Handy–Bessis bounds for the potential −r + 0.5r² (three dimensions, ℓ = 0)

A particle in three dimensions has H = p² + V(r), with V = −r + 0.5r² and ħ = 2m = 1. Its angular momentum is ℓ = 0. Bound the lowest level of this sector, E₀.

Bounds, including derived ones, are rounded outwards (lower ones down, upper ones up). Widths and widening factors come from the printed numbers.

The reduced radial function u obeys −u″ + Uu = Eu, with U = V, and vanishes at the origin like r. The lowest state has no node, so μₜ = ∫rᵗ Gu dr, with G = r, are the moments of a positive measure. For a test function Gh, (H − E)Gh = GR with
  R = −h″ − 2r⁻¹h′ + (0.5r² − r − E)h.
At E = E₀, ∫GRu dr = 0. Taking h = rᵗ gives
  0.5μₜ₊₂ − μₜ₊₁ − Eμₜ − t(t + 1)μₜ₋₂ = 0
With μ₀ = 1, in terms of E, μ₁ and μ₋₁,
  μ₂ = 2E + 2μ₁
  μ₃ = 4E + 4μ₁ + 2Eμ₁ + 4μ₋₁
  μ₄ = 12 + 8E + 4E² + 8μ₁ + 8Eμ₁ + 8μ₋₁
  μ₅ = 24 + 16E + 16E² + 40μ₁ + 24Eμ₁ + 4E²μ₁ + 16μ₋₁ + 8Eμ₋₁

Their Hankel matrix must be positive, also when weighted by r⁻¹. For instance,
  μ₂ − μ₁² = 2E + 2μ₁ − μ₁² ≥ 0
  μ₁μ₃ − μ₂² = −4E² − 4Eμ₁ + 2Eμ₁² + 4μ₁μ₋₁ ≥ 0
Where that fails, some h has R > 0, which the integral above forbids at E₀. At E = 0.2,
  h = r² − 8r + 17
  h′ = 2r − 8
  h″ = 2
  R = 0.5r⁴ − 5r³ + 16.3r² − 15.4r − 9.4 + 16r⁻¹
R is positive for r > 0, with minimum 0.48 at r ≈ 1.56. As h > 0 too, the local energy E + R/h exceeds E, and E₀ > 0.2 (Barta).
At E = 0.84,
  h = r⁴ − 11r³ + 39r² − 34r − 36
  h′ = 4r³ − 33r² + 78r − 34
  h″ = 12r² − 66r + 78
  R = 0.5r⁶ − 6.5r⁵ + 29.66r⁴ − 46.76r³ − 36.76r² + 196.56r − 203.76 + 68r⁻¹
R is positive for r > 0, with minimum 0.16 at r ≈ 2.33. Here h changes sign at r ≈ 3.33. Kept only where h < 0, so that hR < 0, the test function is a trial state of energy below E, so E₀ < 0.84.
The table has the best bounds found as more moments are used, each with an exactly checked h. Diagonalization guides the search for E. The interval's width is relative to the first excitation energy in this sector, E₁ − E₀ ≈ 2.18.

moments up to | matrix size | E₀ | width | seconds
r² | 2 | ≥ −0.6 | — | 0.05
r⁴ | 3 | ≥ 0.31 | — | 0.06
r⁶ | 4 | [0.36, 0.79] | 0.20 | 0.09
r⁸ | 5 | [0.608, 0.78] | 0.079 | 0.08
r¹⁰ | 6 | [0.630, 0.664] | 0.016 | 0.1
r¹² | 7 | [0.6444, 0.6494] | 0.0023 | 0.1
r¹⁴ | 8 | [0.64725, 0.6486] | 6.2×10⁻⁴ | 0.1
r¹⁶ | 9 | [0.64725, 0.64753] | 1.3×10⁻⁴ | 0.2
r²⁰ | 11 | [0.6474543, 0.6474597] | 2.5×10⁻⁶ | 0.2
r²⁴ | 13 | [0.64745608, 0.64745632] | 1.1×10⁻⁷ | 0.3

With moments up to r⁸: leaving out the matrix weighted by r⁻¹ widens the interval to [0.54, 13.1], by a factor of 73. Any positive factor may multiply both the measure and the test function, which changes the recursion. With moments up to r⁸, and factors scaled to the diagonalized state's size:

factor | E₀ | width
exp(−0.4r) | [0.615, 0.698] | 0.038
exp(−r) | [0.604, 0.662] | 0.027
exp(−2r) | [0.617, 0.675] | 0.027
exp(−0.1r²) | [0.640, 0.660] | 0.0092
exp(−0.2r²) | [0.6455, 0.64785] | 0.0011
exp(−0.6r²) | ≤ 0.693 | —

With the factor exp(−0.2r²),
  R = −h″ + (0.8r − 2r⁻¹)h′ + (0.34r² − r + 1.2 − E)h
  0.34μₜ₊₂ − μₜ₊₁ + [0.4(2t + 3) − E]μₜ − t(t + 1)μₜ₋₂ = 0
At E = 0.64,
  h = r⁴ − 7r³ + 9r² − 0.2r + 106
  h′ = 4r³ − 21r² + 18r − 0.2
  h″ = 12r² − 42r + 18
  R = 0.34r⁶ − 3.38r⁵ + 13.82r⁴ − 29.788r³ + 35.68r² − 22.272r + 5.36 + 0.4r⁻¹
R is positive for r > 0, with minimum 0.13 at r ≈ 1.34. Also h > 0, so E₀ > 0.64.
At E = 0.7,
  h = r² − 2.4r − 8.5
  h′ = 2r − 2.4
  h″ = 2
  R = 0.34r⁴ − 1.816r³ + 1.61r² + 5.38r − 10.25 + 4.8r⁻¹
R is positive for r > 0, with minimum 0.056 at r ≈ 1.06. Here h changes sign at r ≈ 4.35, so E₀ < 0.7.

moments up to | E₀ with this factor | width | seconds
r² | ≥ 0.46 | — | 0.04
r⁴ | [0.46, 0.693] | 0.11 | 0.06
r⁶ | [0.6426, 0.691] | 0.022 | 0.08
r⁸ | [0.6455, 0.64785] | 0.0011 | 0.09
r¹⁰ | [0.64736, 0.64782] | 2.1×10⁻⁴ | 0.1
r¹² | [0.647450, 0.6474594] | 4.3×10⁻⁶ | 0.1
r¹⁴ | [0.6474551, 0.6474587] | 1.7×10⁻⁶ | 0.1
r¹⁶ | [0.64745609, 0.64745630] | 9.6×10⁻⁸ | 0.2

Perturbation theory about the Coulomb potential −2/r, whose lowest state is r exp(−r), multiplies that state by 1 + h₁ + h₂ + …, with
  h₁ = (12r − r³)/12
  h₂ = (2790r² − 30r³ − 345r⁴ + 36r⁵ + 20r⁶)/5760
Its partial sums, of the terms as rounded, compare with the best bounds on E₀ as follows.

order | energy term | sum | (sum − nearer bound)/(E₁ − E₀)
0 and 1 | 1 | 1.000 | 0.16
2 | −29/32 ≈ −0.906 | 0.094 | −0.25
3 | 729/128 ≈ 5.695 | 5.789 | 2.4
4 | ≈ −102.951 | −97.162 | −45

Let E* be the lowest level for ℓ = 1. With test functions r² exp(−0.2r²) h,
  R = −h″ + (0.8r − 4r⁻¹)h′ + (0.34r² − r + 2 − E)h
  0.34μₜ₊₂ − μₜ₊₁ + [0.4(2t + 5) − E]μₜ − t(t + 3)μₜ₋₂ = 0
  μ₂ = (−100 + 50E + 50μ₁)/17
  μ₃ = (−5000 + 2500E + 120μ₁ + 850Eμ₁ + 3400μ₋₁)/289
  μ₄ = (200500 − 113000E + 42500E² − 147000μ₁ + 85000Eμ₁ + 170000μ₋₁)/4913
At E = 1.594,
  h = r⁴ − 6.5r³ + 4r² − 3r + 175
  h′ = 4r³ − 19.5r² + 8r − 3
  h″ = 12r² − 39r + 8
  R = 0.34r⁶ − 3.21r⁵ + 11.466r⁴ − 23.259r³ + 42.524r² − 61.618r + 31.05 + 12r⁻¹
R is positive for r > 0, with minimum 0.19 at r ≈ 1.85. Also h > 0, so E* > 1.594.
At E = 1.7,
  h = r² − 1.3r − 12
  h′ = 2r − 1.3
  h″ = 2
  R = 0.34r⁴ − 1.442r³ − 0.88r² + 10.57r − 13.6 + 5.2r⁻¹
R is positive for r > 0, with minimum 0.12 at r ≈ 2.63. Here h changes sign at r ≈ 4.17, so E* < 1.7.
Moments up to r¹⁶ put E* in [1.61305744, 1.61305752], and E* − E₀ in [0.96560114, 0.96560143].